The mixture A₂BC in a three-dimensional trap, with Coulomb forces

Two bosons A of mass 1, one particle B of mass 4 and one particle C of mass 1 move in ℝ³, each with p²/2m + ½mx² (ħ = ω = 1). A pair at distance r has V = 1/r for AA, V = 2/r for AB, V = 2/r for AC and V = 4/r for BC. E is the ground-state energy.

Bounds, including those on the pairs' levels, are rounded outwards (lower ones down, upper ones up). The gap and its percentage come from the printed numbers.

The total mass is 2 + 4 + 1 = 7. Post's identity makes H − 3/2 a sum of pair terms ½wp² + ½kr² + V, with k = mm′/7 and w = (m + m′)²/(7mm′). Bazley's projection certifies their levels.
pair | number | k | w | √(wk) | first order | level ≥
AA | 1 | 1/7 | 4/7 | 0.2857 | 0.4286 + 0.7979 | 1.0497
AB | 2 | 4/7 | 25/28 | 0.71429 | 1.0714 + 2.0185 | 2.6393
AC | 2 | 1/7 | 4/7 | 0.2857 | 0.4286 + 1.5958 | 1.5027
BC | 1 | 4/7 | 25/28 | 0.71429 | 1.0714 + 4.0370 | 3.7813
So E ≥ 1.5 + 1.0497 + 2 × 2.6393 + 2 × 1.5027 + 3.7813 = 14.6150.

The internal kinetic energy of A₂ can be reshared, since any normalized mix of pᵢ − P/N, pⱼ − P′/N′ and two species' relative momentum is conjugate to r, with P and P′ their total momenta. A share s from N bosons of total mass M gives like pairs w = 4s/M, and n unlike pairs √w = Σ√(s(N − 1)²/Mn) + √((M + M′)²/7MM′n). A gives 0.29 (was 2/7) to AA, 0.58 (was 4/7) to AB and 0.13 (was 1/7) to AC (0.61 s to optimize).
pair | w, rounded down | √(wk) | first order | level ≥
AA | 0.29 × 2 ≥ 0.58000 | 0.28785 | 0.4318 + 0.7949 | 1.0518
AB | [√(0.58 × 1/4) + √(9/28)]² ≥ 0.89820 | 0.7164 | 1.0746 + 2.0155 | 2.6415
AC | [√(0.13 × 1/4) + √(9/28)]² ≥ 0.55834 | 0.2824 | 0.4236 + 1.6050 | 1.4996
BC | 25/28 ≥ 0.89285 | 0.71428 | 1.0714 + 4.0370 | 3.7813
Now E ≥ 1.5 + 1.0518 + 2 × 2.6415 + 2 × 1.4996 + 3.7813 = 14.6153.

From above take exp(−½Σar²), with a = 0.081 for AA, 0.32 for AB, 0.041 for AC and 0.22 for BC. A pair has ⟨r²⟩ = (3/2)R and ⟨1/r⟩ = 2/√(πR), where R is its resistance in a network of conductances a. Modes within A have stiffness 2 × 0.081 + 1 × 0.32 + 1 × 0.041 = 0.523. Energies are rounded up.
pair | R | (3/4)a(1/m + 1/m′) | (3/4)kR | ⟨V⟩ | all such pairs
AA | 2/0.523 ≈ 3.824 | 0.1215 | 0.4098 | 0.5771 | 1.1084
AB | (1/2)/0.523 + 1/0.699735 ≈ 2.38514 | 0.3000 | 1.0223 | 1.4613 | 5.5672
AC | (1/2)/0.523 + 1/0.2457 ≈ 5.026 | 0.0615 | 0.5385 | 1.0067 | 3.2134
BC | 1/0.29269 ≈ 3.4166 | 0.2063 | 1.4643 | 2.4419 | 4.1125
With the centre of mass, E ≤ 15.5015.

So 14.6153 ≤ E ≤ 15.5015. The gap 0.8862 is 11% of the trial state's Σ|⟨V⟩| = 7.96, and resharing gained little. Gaussians of the unrounded widths overshoot the reshared levels by totals of 0.0489 for AA, 0.2491 for AB, 0.2578 for AC and 0.3209 for BC, leaving 0.0095 for the trial state's extra kinetic energy and rounding.

Scaling every V gives:
V for AB | A's share to AB | Post | reshared | upper
0.4/r | 0.58 | 8.188 | 8.188 | 8.261
8/r | 0.57 | 30.264 | 30.263 | 34.395